Finite-size gap criteria for a 5-state chain with a matrix-product ground state

On an infinite chain with the states |0⟩, |1⟩, |2⟩, |3⟩, |4⟩, Ω has amplitudes ⋯A(s₁)A(s₂)⋯, where
A(0) = [[1,0,1], [0,−1,0], [1,0,0]]
A(1) = [[0,1,0], [−1,0,1], [0,−1,0]]
A(2) = [[0,1,0], [1,0,1], [0,1,0]]
A(3) = [[1,0,1], [0,0,0], [−1,0,−1]]
A(4) = [[0,0,1], [0,−1,0], [−1,0,−1]]
In H = Σhᵢ, each h projects 2 adjacent sites on the kernel of their density matrix in Ω. Bound the bulk gap Δ.

All bounds are rounded outwards (lower ones down, upper ones up). The percentage width comes from the printed bounds.

The entries of A(s₁)A(s₂) give the 2-site states that occur in Ω:
(1,1): 2|00⟩ − |04⟩ − |11⟩ + |12⟩ − |21⟩ + |22⟩ + 2|30⟩ − |34⟩ + |40⟩ − |43⟩ − |44⟩
(1,2): 2|02⟩ − |10⟩ − |14⟩ − |20⟩ − |24⟩ + 2|32⟩ − |41⟩ + |42⟩
(1,3): |00⟩ + |11⟩ + |12⟩ + |21⟩ + |22⟩ + |30⟩ − |43⟩ − |44⟩
(2,1): |01⟩ − |02⟩ − 2|13⟩ − |14⟩ + 2|20⟩ − |24⟩ + |41⟩ − |42⟩
(2,2): |00⟩ + |04⟩ − 2|11⟩ + 2|22⟩ + |40⟩ + |44⟩
(2,3): −|01⟩ − |02⟩ − |10⟩ − 2|13⟩ − 2|14⟩ + |20⟩ − |41⟩ − |42⟩
(3,1): |00⟩ + |03⟩ + |11⟩ − |12⟩ − |21⟩ + |22⟩ − 2|30⟩ + |34⟩ − 2|40⟩ + |44⟩
(3,2): |01⟩ + |02⟩ + |10⟩ + |14⟩ − |20⟩ − |24⟩ − 2|32⟩ − 2|42⟩
(3,3): |00⟩ + |03⟩ + |04⟩ − |11⟩ − |12⟩ + |21⟩ + |22⟩ − |30⟩ − |40⟩
They span 9 of 25 dimensions. Products of length 2 span all 3×3 matrices and 3 sites have exactly 9 zero-energy states. So on any longer stretch those differ only by their end indices, and Ω is the infinite chain's only one. The range of h is the orthogonal complement, spanned by these vectors:
|23⟩
|31⟩
|33⟩
|03⟩ + |12⟩ + |43⟩; |12⟩ − |30⟩ − |34⟩; |00⟩ − |03⟩ + |04⟩ − |22⟩ + |30⟩ − |40⟩ + |44⟩; |00⟩ + |03⟩ + |04⟩ + |11⟩ − |22⟩ − |34⟩ + |40⟩ + |44⟩; |00⟩ + |03⟩ − |04⟩ + |21⟩ − |22⟩ + |34⟩ + |40⟩ + |44⟩; |00⟩ − 2|03⟩ − |30⟩ + |43⟩ − |44⟩; |03⟩ − |11⟩ + |12⟩ − |22⟩ + 2|34⟩ − |43⟩
|01⟩ − |02⟩ − |10⟩ − |20⟩; |10⟩ + |13⟩ + |20⟩ + |32⟩ − |41⟩ − |42⟩; |01⟩ + |02⟩ − |13⟩ + 2|24⟩; 2|10⟩ − |13⟩ − |41⟩ + |42⟩; |10⟩ − |14⟩ − |20⟩ + |24⟩ + |32⟩ + |41⟩ − |42⟩; |10⟩ + |13⟩ − |14⟩ + |20⟩ − |24⟩ − |32⟩ − |41⟩ + |42⟩

H² is H plus anticommutators, and only those of overlapping terms can be negative. Projectors obey {h₁,h₂} ≥ −c(h₁ + h₂), where c² is the largest eigenvalue x < 1 of h₁h₂. Its distinct blocks with such an x above 0:
On the 61 states connected to |000⟩ h₁ and h₂ have ranks 38 and 38; x = 0.872
On the 60 states connected to |001⟩ h₁ and h₂ have ranks 38 and 38; x = 0.827
So c ≤ 0.934: H² ≥ (1 − 2c)H has coefficient −0.868 and fails.

Finite-size criteria. Let εₘ be the least nonzero level of m consecutive terms. Here ε₃ ≥ 0.0803, so for weights wⱼ the translates of (Σwⱼhⱼ)² sum to at least ε₃(Σwⱼ)²H/3, by Cauchy–Schwarz. That sum counts the products of terms n apart with weight qₙ = Σwⱼwⱼ₊ₙ. Compared with q₁H², it lacks only products of commuting terms, which are ≥ 0, and h² = h bounds its excess.
Knabe's flat weights: w = (1, 1, 1), q = (3, 2, 1), so 2H² + H ≥ (3²/3)·0.0803H, which is empty unless ε₃ > 1/3.
Gosset and Mozgunov's j(m + 1 − j): w = (3, 4, 3), q = (34, 24, 9), so 24H² + 10H ≥ (10²/3)·0.0803H, which is empty unless ε₃ > 3/10.

The transfer map E(X) = ΣA(s)XA(s)ᵀ is [[2,2,2,2,3], [0,−1,0,−1,−2], [2,0,2,0,2], [0,−1,0,−1,−2], [3,2,2,2,2]] on X₁₁,X₁₃,X₂₂,X₃₁,X₃₃ and [[−1,0,2,−2], [0,−1,−2,2], [2,0,1,0], [0,2,0,1]] on X₁₂,X₂₁,X₂₃,X₃₂. From (x + 3)(x + 1)²x(x − 1)(x − 3)(x − 6)(x² + x + 2) = 0 its top eigenvalue is λ = 6, with left eigenvector L = [[16,0,7], [0,14,0], [7,0,12]] and right R = [[4,0,−1], [0,4,0], [−1,0,4]]. The next in modulus is 3, so the correlation length is 1.44.

One site has density matrix [[242,0,0,39,19], [0,196,16,0,0], [0,16,252,0,0], [39,0,0,84,57], [19,0,0,57,150]]/924. A single mode Σₓe^(ikx)(Oₓ − ⟨O⟩)Ω is orthogonal to Ω, so Δ is at most its energy f/S, where f and S are the Fourier sums over all x of ⟨O₀†HOₓ⟩ and of the connected Cₓ = ⟨O₀†Oₓ⟩. Cₓ and S come from unrounded values. The 9 best distinct bounds from the |s⟩⟨t|, with k the best multiple of π/2 or π/3 for each O:
O | ⟨O⟩ | C₀, C₁, C₂ | f | k | S | Δ ≤
|0⟩⟨1| | 0 | 7/33, 5/308, 23/1848 | 0.2824 + 0.002166 cos k | 0 | 0.2912 | 0.978
|0⟩⟨2| | 0 | 3/11, −193/2772, 215/5544 | 0.294 − 0.0253 cos k | π | 0.565 | 0.566
|1⟩⟨0| | 0 | 11/42, 5/308, 23/1848 | 0.3134 − 0.009508 cos k | 0 | 0.3410 | 0.892
|1⟩⟨1| | 7/33 | 182/1089, 5/242, −7/726 | 0.1388 + 0.01064 cos k | π/3 | 0.1959 | 0.736
|1⟩⟨2| | 4/231 | 0.272, −16/53361, 0.00307 | 0.30262 + 0.022076 cos k | π | 65/231 | 0.998
|1⟩⟨4| | 0 | 25/154, 53/2772, 5/504 | 0.156 − 0.00925 cos k | 0 | 0.239 | 0.615
|2⟩⟨0| | 0 | 11/42, −193/2772, 215/5544 | 0.2344 − 0.004917 cos k | π | 0.5538 | 0.433
|2⟩⟨4| | 0 | 25/154, 17/924, 95/16632 | 0.1619 + 0.01256 cos k | 0 | 0.2185 | 0.799
|4⟩⟨1| | 0 | 7/33, 53/2772, 5/504 | 0.2482 − 0.01106 cos k | 0 | 0.2887 | 0.822
Optimizing a plane wave of one tensor B that replaces the A's on 1, 2, 3 sites (36, 180, 900 parameters, 5 s) gives Δ ≤ 0.0999, 0.0845, 0.0828 at k = 0.

The lower bounds from each length follow, but no length makes a finite-size criterion positive. A semidefinite program also finds a γ for which H² − γH splits into positive m-term pieces and positive distant products, so Δ ≥ γ.
m | largest matrix | εₘ ≥ | unknowns in the program | γ | seconds
2 | 61 | 0.0660 | 52 | fails (≈ −0.58) | 0.06
3 | 311 | 0.0803 | 3196 | 0.0366 | 15

So 0.0366 ≤ Δ ≤ 0.0828, a width of 56% of the upper bound.